Is the CCSD density matrix that of any state? 1,1-diaminoethylene (C₂H₆N₂) with C–N at 2.4 Å, (8e, 8o)

The model geometry is C2, with these bond lengths in Å: C1–C2 1.33; C2–N1, C2–N2 1.40; C1–H1, C1–H2 1.07; N1–H3, N2–H5 1.01; N1–H4, N2–H6 1.01. Angles: N1–C2–C1 123°, H1–C1–C2 121°, H3–N1–C2 113°, H4–N1–C2 113°. Dihedrals: N1–C2–C1–H1 −175°, H3–N1–C2–C1 −147°, H4–N1–C2–C1 −18°, N2–C2–C1–H1 5°. From there C2–N1 and C2–N2 are set to 2.4 Å, the pieces moving rigidly. H is the Coulomb Hamiltonian of 8 electrons in the 8 natural orbitals of a ¹A CASSCF/6-31G solution, with 12 inner orbitals (7 a, 5 b) kept full. This finite model is defined by its integrals in double precision, and its lower bounds say nothing about the continuum.

Orbitals (C2 labels; main atomic weights):
1 (a): σ(C1–C2); C1 2p 40%, C2 2s 34%
2 (b): π(C1–C2); C1 2p 53%, C2 2p 47%
3 (a): σ(C–N); C2 2p 35%, N 2p 32%, C2 2s 30%
4 (b): σ(C–N); N 2p 71%, C2 2p 25%
5 (a): σ*(C–N); N 2p 64%, C2 2s 16%
6 (b): σ*(C–N); C2 2p 68%, N 2p 25%
7 (b): π*(C1–C2); C2 2p 53%, C1 2p 46%
8 (a): σ*(C1–C2); C2 2p 31%, C1 2p 27%, C1 2s 23%

The determinant Φ with occupations |22220000⟩ lies at −187.6342 hartree. E is H's lowest singlet eigenvalue, in millihartree (mEh) from there, and −E will be called the correlation energy. Which positivity conditions do the CCSD moments break, and does that take the CCSD energy below E?

Energy bounds are rounded outwards (lower ones down, upper ones up), and the Hartree–Fock, MP2, CCSD and CCSD(T) energies towards E. The bounds' gaps, and the percentages that follow, come from the printed numbers.

⟨H⟩ is linear in the one- and two-electron density matrices (the moments), so its minimum under conditions that every state obeys is a lower bound, here certified in interval arithmetic. The minimizing moments are called the optimum. With annihilators a, occupations n = a†a and their total N, ⟨B†B⟩ ≥ 0 for any linear combination B of monomials aa (D), a†a† (Q) or a†a (G). For aaa (T1) or a†aa (T2), the three-electron terms cancel in ⟨B†B + BB†⟩ ≥ 0. The moments are spin-invariant, and obey the sum rules ⟨X(N − 8)⟩ = ⟨XS_z⟩ = 0 for X = 1 or a†a.

Full CI (900 ¹A functions) gives a state Ψ with the leading weights |22220000⟩ 0.639, |22202000⟩ 0.126, |22111100⟩ 0.108, |20220020⟩ 0.022, |22022000⟩ 0.021, |22200200⟩ 0.012. Ψ proves E ≤ −238.865 and is numerically exact, so a lower bound's gap to that is its own slack. MP2, CCSD (iterated from the CISD amplitudes) and CCSD(T) are floating-point values for the same H, on the restricted Hartree–Fock solution that Φ relaxes to. Its HOMO–LUMO gap is 0.31 hartree. In mEh from Φ, it lies at −0.802, MP2 at −150.992, CCSD at −229.724 and CCSD(T) at −237.564.

The CCSD moments are symmetrized matrix elements between its left (Λ) and right states. They obey the sum rules and give its energy, but since the two states differ, squares need not be positive. Like the optima, they are uncertified. In this selection, n with no arrow counts both spins, and S is an orbital's spin.
rounded mean of | Ψ | CCSD | DQG+T1+T2 | DQG
n₁ | 1.980 | 1.983 | 1.979 | 1.968
n₂ | 1.906 | 1.913 | 1.902 | 1.869
n₃ | 1.773 | 1.825 | 1.770 | 1.771
n₄ | 1.546 | 1.509 | 1.546 | 1.543
n₅ | 0.480 | 0.506 | 0.481 | 0.499
n₆ | 0.200 | 0.158 | 0.203 | 0.205
n₇ | 0.096 | 0.088 | 0.100 | 0.115
n₈ | 0.018 | 0.017 | 0.019 | 0.029
a†₅↑a†₅↓a₄↓a₄↑ | −0.305 | −0.360 | −0.301 | −0.308
a†₇↑a†₇↓a₂↓a₂↑ | −0.177 | −0.178 | −0.177 | −0.191
a†₅↑a†₅↓a₃↓a₃↑ | −0.138 | −0.081 | −0.141 | −0.151
S₅·S₆ | −0.080 | −0.071 | −0.080 | −0.087
S₃·S₄ | −0.080 | −0.071 | −0.080 | −0.076

An eigenvalue is the least value of a condition's mean square over B with coefficients of norm 1. For the CCSD moments:
condition | eigenvalue | its operator B
D | −0.0053 | 0.93 a₆↓a₆↑ − 0.30 a₅↓a₅↑ + 0.13 a₃↓a₃↑ + …
Q | −0.0054 | 0.80 a†₃↑a†₃↓ − 0.55 a†₄↑a†₄↓ − 0.20 a†₅↑a†₅↓ + 0.10 a†₆↑a†₆↓ + …
G | −0.0054 | 0.55 a†₄↑a₆↑ + 0.55 a†₄↓a₆↓ − 0.41 a†₃↑a₅↑ − 0.41 a†₃↓a₅↓ + 0.13 a†₅↑a₃↑ + …
T1 | −0.0020 | 0.81 a₆↑a₄↓a₄↑ + 0.34 a₆↑a₅↓a₅↑ − 0.25 a₆↑a₃↓a₃↑ + 0.22 a₅↓a₅↑a₄↑ − 0.19 a₅↑a₄↑a₃↓ + …
T2 | −0.017 | 0.46 a†₄↓a₅↓a₅↑ − 0.39 n₅↓a₄↑ − 0.37 n₅↑a₄↑ − 0.30 n₆↑a₄↑ − 0.28 n₆↓a₄↑ + …

CCSD violates D, for example on orbitals 3 [σ(C–N)] and 5, 6 [σ*(C–N)]. Take B₁ = a₃↓a₃↑, B₂ = a₅↓a₅↑ and B₃ = a₆↓a₆↑.
rounded mean of | Ψ | CCSD
B₁†B₁ = n₃↑n₃↓ | 0.8203 | 0.8516
B₂†B₂ = n₅↑n₅↓ | 0.1739 | 0.1928
B₃†B₃ = n₆↑n₆↓ | 0.0373 | 0.0212
B₁†B₂ = a†₃↑a†₃↓a₅↓a₅↑ | −0.1382 | −0.0813
B₁†B₃ = a†₃↑a†₃↓a₆↓a₆↑ | −0.0963 | −0.1350
B₂†B₃ = a†₅↑a†₅↓a₆↓a₆↑ | 0.0505 | 0.0397
For B = B₁ − B₂ + 6B₃, the last column gives ⟨B†B⟩ = 0.8516 + 0.1928 + 36×0.0212 + 2×0.0813 − 12×0.1350 − 12×0.0397 = −0.1262, against 0.8518 in Ψ.

CCSD violates Q, for example on orbitals 3, 4 [σ(C–N)] and 6 [σ*(C–N)]. Take B₁ = a†₆↑a†₆↓, B₂ = a†₄↑a†₄↓ and B₃ = a†₃↑a†₃↓.
rounded mean of | Ψ | CCSD
B₁†B₁ = (1−n₆↑)(1−n₆↓) = 1 − n₆↑ − n₆↓ + n₆↑n₆↓ | 0.8371 | 0.8628
B₂†B₂ = (1−n₄↑)(1−n₄↓) = 1 − n₄↑ − n₄↓ + n₄↑n₄↓ | 0.1640 | 0.1875
B₃†B₃ = (1−n₃↑)(1−n₃↓) = 1 − n₃↑ − n₃↓ + n₃↑n₃↓ | 0.0473 | 0.0264
B₁†B₂ = a₆↓a₆↑a†₄↑a†₄↓ = a†₄↑a†₄↓a₆↓a₆↑ | −0.1120 | −0.0549
B₁†B₃ = a₆↓a₆↑a†₃↑a†₃↓ = a†₃↑a†₃↓a₆↓a₆↑ | −0.0963 | −0.1350
B₂†B₃ = a₄↓a₄↑a†₃↑a†₃↓ = a†₃↑a†₃↓a₄↓a₄↑ | 0.0617 | 0.0498
For B = B₁ − B₂ + 6B₃, the last column gives ⟨B†B⟩ = 0.8628 + 0.1875 + 36×0.0264 + 2×0.0549 − 12×0.1350 − 12×0.0498 = −0.1071, against 1.0319 in Ψ.

CCSD violates G, for example on orbitals 3, 4 [σ(C–N)] and 5, 6 [σ*(C–N)]. Take B₁ = a†₆↑a₃↓, B₂ = a†₄↑a₅↓ and B₃ = a†₃↑a₆↓.
rounded mean of | Ψ | CCSD
B₁†B₁ = n₃↓(1−n₆↑) = n₃↓ − n₃↓n₆↑ | 0.8447 | 0.8863
B₂†B₂ = (1−n₄↑)n₅↓ = n₅↓ − n₄↑n₅↓ | 0.1860 | 0.2201
B₃†B₃ = (1−n₃↑)n₆↓ = n₆↓ − n₃↑n₆↓ | 0.0583 | 0.0529
B₁†B₂ = a†₃↓a₆↑a†₄↑a₅↓ = −a†₃↓a†₄↑a₆↑a₅↓ | 0.1719 | 0.1676
B₁†B₃ = a†₃↓a₆↑a†₃↑a₆↓ = −a†₃↑a†₃↓a₆↓a₆↑ | 0.0963 | 0.1350
B₂†B₃ = a†₅↓a₄↑a†₃↑a₆↓ = −a†₃↑a†₅↓a₆↓a₄↑ | 0.0799 | 0.1063
For B = B₁ + 4B₂ − 10B₃, the last column gives ⟨B†B⟩ = 0.8863 + 16×0.2201 + 100×0.0529 + 8×0.1676 − 20×0.1350 − 80×0.1063 = −0.1653, against 2.7079 in Ψ.

CCSD violates T1, for example on orbitals 3, 4 [σ(C–N)] and 5, 6 [σ*(C–N)]. Take B₁ = a₆↑a₅↓a₅↑, B₂ = a₆↑a₄↓a₄↑ and B₃ = a₅↑a₄↑a₃↓ (braces are anticommutators).
rounded mean of | Ψ | CCSD
{B₁†, B₁} = n₅↑n₅↓n₆↑ + (1−n₅↑)(1−n₅↓)(1−n₆↑) = 1 − n₅↑ − n₅↓ − n₆↑ + n₅↑n₅↓ + n₅↑n₆↑ + n₅↓n₆↑ | 0.6892 | 0.6632
{B₂†, B₂} = n₄↑n₄↓n₆↑ + (1−n₄↑)(1−n₄↓)(1−n₆↑) | 0.1386 | 0.2018
{B₃†, B₃} = n₃↓n₄↑n₅↑ + (1−n₃↓)(1−n₄↑)(1−n₅↑) | 0.0750 | 0.0747
{B₁†, B₂} = [n₆↑ + (1−n₆↑)]a†₅↑a†₅↓a₄↓a₄↑ = a†₅↑a†₅↓a₄↓a₄↑ | −0.3055 | −0.3602
{B₁†, B₃} = [n₅↑ + (1−n₅↑)]a†₅↓a†₆↑a₄↑a₃↓ = a†₅↓a†₆↑a₄↑a₃↓ | −0.1719 | −0.1676
{B₂†, B₃} = −[n₄↑ + (1−n₄↑)]a†₄↓a†₆↑a₅↑a₃↓ = −a†₄↓a†₆↑a₅↑a₃↓ | 0.0799 | 0.1063
For B = 3B₁ + 7B₂ − 3B₃, the last column gives ⟨B†B + BB†⟩ = 9×0.6632 + 49×0.2018 + 9×0.0747 − 42×0.3602 + 18×0.1676 − 42×0.1063 = −0.0469, against 0.5766 in Ψ.

CCSD violates T2, for example on orbitals 2 [π(C1–C2)], 4 [σ(C–N)], 5, 6 [σ*(C–N)] and 7 [π*(C1–C2)]. Take B₁ = a†₄↓a₆↑a₅↑, B₂ = a†₇↓a₅↑a₂↑, B₃ = a†₅↓a₆↑a₄↑ and B₄ = a†₆↓a₅↑a₄↑, with {B₂†, B₃} = 0.
rounded mean of | Ψ | CCSD
{B₁†, B₁} = (1−n₄↓)n₅↑n₆↑ + n₄↓(1−n₅↑)(1−n₆↑) = n₄↓ − n₄↓n₅↑ − n₄↓n₆↑ + n₅↑n₆↑ | 0.69391 | 0.66649
{B₂†, B₂} = n₂↑n₅↑(1−n₇↓) + (1−n₂↑)(1−n₅↑)n₇↓ | 0.25027 | 0.28416
{B₃†, B₃} = n₄↑(1−n₅↓)n₆↑ + (1−n₄↑)n₅↓(1−n₆↑) | 0.14000 | 0.20255
{B₄†, B₄} = n₄↑n₅↑(1−n₆↓) + (1−n₄↑)(1−n₅↑)n₆↓ | 0.04547 | 0.01762
{B₁†, B₂} = [n₅↑ + (1−n₅↑)]a†₆↑a†₇↓a₄↓a₂↑ = a†₆↑a†₇↓a₄↓a₂↑ | −0.03319 | −0.02300
{B₁†, B₃} = −[n₆↑ + (1−n₆↑)]a†₅↑a†₅↓a₄↓a₄↑ = −a†₅↑a†₅↓a₄↓a₄↑ | 0.30548 | 0.36023
{B₁†, B₄} = [n₅↑ + (1−n₅↑)]a†₆↑a†₆↓a₄↓a₄↑ = a†₆↑a†₆↓a₄↓a₄↑ | −0.11201 | −0.05490
{B₂†, B₄} = −[n₅↑ + (1−n₅↑)]a†₂↑a†₆↓a₇↓a₄↑ = −a†₂↑a†₆↓a₇↓a₄↑ | 0.01902 | 0.01221
{B₃†, B₄} = −[n₄↑ + (1−n₄↑)]a†₆↑a†₆↓a₅↓a₅↑ = −a†₆↑a†₆↓a₅↓a₅↑ | −0.05055 | −0.03972
For B = 5B₁ + B₂ − 10B₃ − 8B₄, the last column gives ⟨B†B + BB†⟩ = 25×0.66649 + 0.28416 + 100×0.20255 + 64×0.01762 − 10×0.02300 − 100×0.36023 + 80×0.05490 − 16×0.01221 − 160×0.03972 = −0.08247, against 4.19668 in Ψ.

The lower bounds L are:
conditions | L | gap over −E | seconds
DQ | −1075.494 | 350% | 0.5
DQG | −269.997 | 13% | 0.8
DQG+T1 | −250.803 | 5.0% | 1.5
DQG+T1+T2 | −240.483 | 0.68% | 9.5
Each comes with an identity ⟨H⟩ − L = a sum of squares, which holds for any moments that obey the sum rules. Split by condition, the certificates found give, in mEh:
certificate | moments | D | Q | G | T1 | T2 | rounding | ⟨H⟩ − L
DQ | Ψ | 356.661 | 479.967 | – | – | – | 0.001 | 836.629
DQ | CCSD | 373.606 | 472.165 | – | – | – | −0.001 | 845.770
DQG | Ψ | 4.599 | 4.006 | 22.526 | – | – | 0.001 | 31.132
DQG | CCSD | 4.401 | 4.602 | 31.271 | – | – | −0.001 | 40.273
DQG+T1 | Ψ | 0.433 | 0.770 | 3.705 | 7.028 | – | 0.002 | 11.938
DQG+T1 | CCSD | 0.639 | 0.825 | 8.168 | 11.446 | – | 0.001 | 21.079
DQG+T1+T2 | Ψ | 0.050 | 0.131 | 0.432 | 0.047 | 0.958 | 0.000 | 1.618
DQG+T1+T2 | CCSD | 0.226 | 0.248 | 2.185 | 0.169 | 7.931 | 0.000 | 10.759

CCSD is at least 9.141 mEh above E (about 3.8% of −E), although no state has its moments. CCSD(T) is at least 1.301 mEh above E (about 0.54% of −E). MP2 is at least 87.873 mEh above E (about 37% of −E).